Fermions at fillings 2/7, 3/7 and 2/3 of the lowest Landau level, with V₅ = 1 and V₇ = 0.3

Spin-polarized fermions on the infinite plane are confined to the lowest Landau level, with ν particles per flux quantum. A pair with relative angular momentum m costs Vₘ, with V₅ = 1 and V₇ = 0.3, and all others zero. We bound e, the least energy per particle, in this projected model.

Bounds are rounded outwards: lower ones down, and upper ones (the trial states' energies) up. Gaps and percentages come from the printed numbers.

The guiding centres Rⱼ have a structure factor s = ⟨|Σⱼ exp(ik·Rⱼ)|²⟩/N ≥ 0, averaged over angles and without the mean density's peak. Write x = k² and [f] = ∫s f exp(−x/2) dx. A particle has on average aₘ = 2ν − 2(−1)ᵐ + [Lₘ] ≥ 0 partners of relative angular momentum m, with Laguerre's Lₘ(x). The statistics make aₘ = 0 for even m. Pairs of holes can't be negative in number either, so aₘ ≥ 8 − 4/ν for odd m. With U = L₅ + 0.3L₇ = 13/10 − (71/10)x + (163/20)x² − (41/12)x³ + (31/48)x⁴ − (73/1200)x⁵ + (7/2400)x⁶ − (1/16800)x⁷, e = ½ΣVₘaₘ = 1.3ν + 1.3 + [U]/2. Since s ≥ 0, any W ≤ U has [W] ≤ [U]. A certificate is a W whose moment the constraints bound from below. Interval arithmetic proves each inequality for all x > 0.

Those are the pair constraints. For three-fermion operators O, ⟨O†O + OO†⟩ ≥ 0 gives matrix conditions on the same unknowns. T2 is for a pair with odd m and a hole with angular momentum j about it, up to some m + j. Its diagonal is aₘ/4 + [ψ] ≥ 1, where ψ = 2(i!/(i + l)!) xˡ Lᵢ⁽ˡ⁾(x)² exp(−x/2), i = min(m, j) and l = |m − j|. T1 is for three particles, up to some total angular momentum, and starts with 3a₁ + a₃ ≥ 16 − 16/(3ν).

ν = 2/7. No short certificate was found that gains much.

ν = 3/7. No short certificate was found that gains much.

ν = 2/3. Take W = U.

So [W] = −26/15 + (a₅ − 2) + 0.3(a₇ − 2), and e ≥ 13/6 − 13/15 = 1.3.

Upper bounds come from Hartree–Fock states. Uniform occupation gives 2νΣVₘ, and each density wave adds its direct energy less its exchange. Laughlin's 1/p state has aₘ = 0 for m < p, so its energy is at most the largest that the constraints then allow. Each crystal starts as named and is iterated towards self-consistency, which changes its pattern where marked. Three crystals that converged poorly are left out.

State | ν = 2/7 | ν = 3/7 | ν = 2/3
uniform occupation | 0.743 | 1.115 | 1.734
stripes | 0.363 (period 7.1) | 0.659 (period 8) | 1.530 (period 7.3)
triangular crystal of 2-particle bubbles | 0.473 | – | 1.692 (of holes)
triangular crystal of 3-particle bubbles | 0.151 | 0.861 | 1.484 (of holes)
triangular crystal of 4-particle bubbles | 0.200 | 0.739 | 1.461 (of holes)
Laughlin fluid | 2.037 (1/3 with quasiholes) | – | –
domains of Laughlin's 1/3 and 2/3 | – | 1.967 | 2.193
triangular Wigner crystal | – | – | 1.875 (of holes, relaxed to another pattern)

Optimized lower bounds follow, first from the pair constraints up to a given m, and last with one group of them left out.

Constraints | ν = 2/7 | ν = 3/7 | ν = 2/3 | Time
m ≤ 7 | 0 | 0 | 1.300 | 0.01 s
m ≤ 11 | 0 | 0 | 1.300 | 0.02 s
m ≤ 15 | 0 | 0 | 1.300 | 0.03 s
m ≤ 19 | 0 | 0 | 1.300 | 0.03 s
pairs and T1 to 15 | 0 | 0.099 | 1.300 | 0.2 s
pairs and T2 to 4 | 0 | 0 | 1.300 | 0.04 s
pairs and T2 to 10 | 0 | 0.330 | 1.300 | 0.3 s
pairs and T1 to 15 and T2 to 16 | 0 | 0.353 | 1.300 | 1.1 s
m ≤ 19 without aₘ ≥ 0 | −1.315 | −0.532 | 1.299 | –
m ≤ 19 without hole pairs | – | – | 0.773 | –

With gaps relative to the best trial energy:
At ν = 2/7, 0 ≤ e ≤ 0.151 (100%); these constraints give only the trivial lower bound.
At ν = 3/7, 0.353 ≤ e ≤ 0.659 (46%); T1 and T2 close 54% of the gap that pairs leave.
At ν = 2/3, 1.300 ≤ e ≤ 1.461 (11%); T1 and T2 add nothing visible to the pair constraints.

The first amplitudes at the relaxations' optima are uncertified. They're left out for ν = 2/7 and ν = 3/7.

m | 1 | 3 | 5 | 7
ν = 2/3: aₘ with pair constraints | 3.01 | 2.67 | 2.00 | 2.00
in the best trial state | 2.91 | 2.45 | 2.24 | 2.25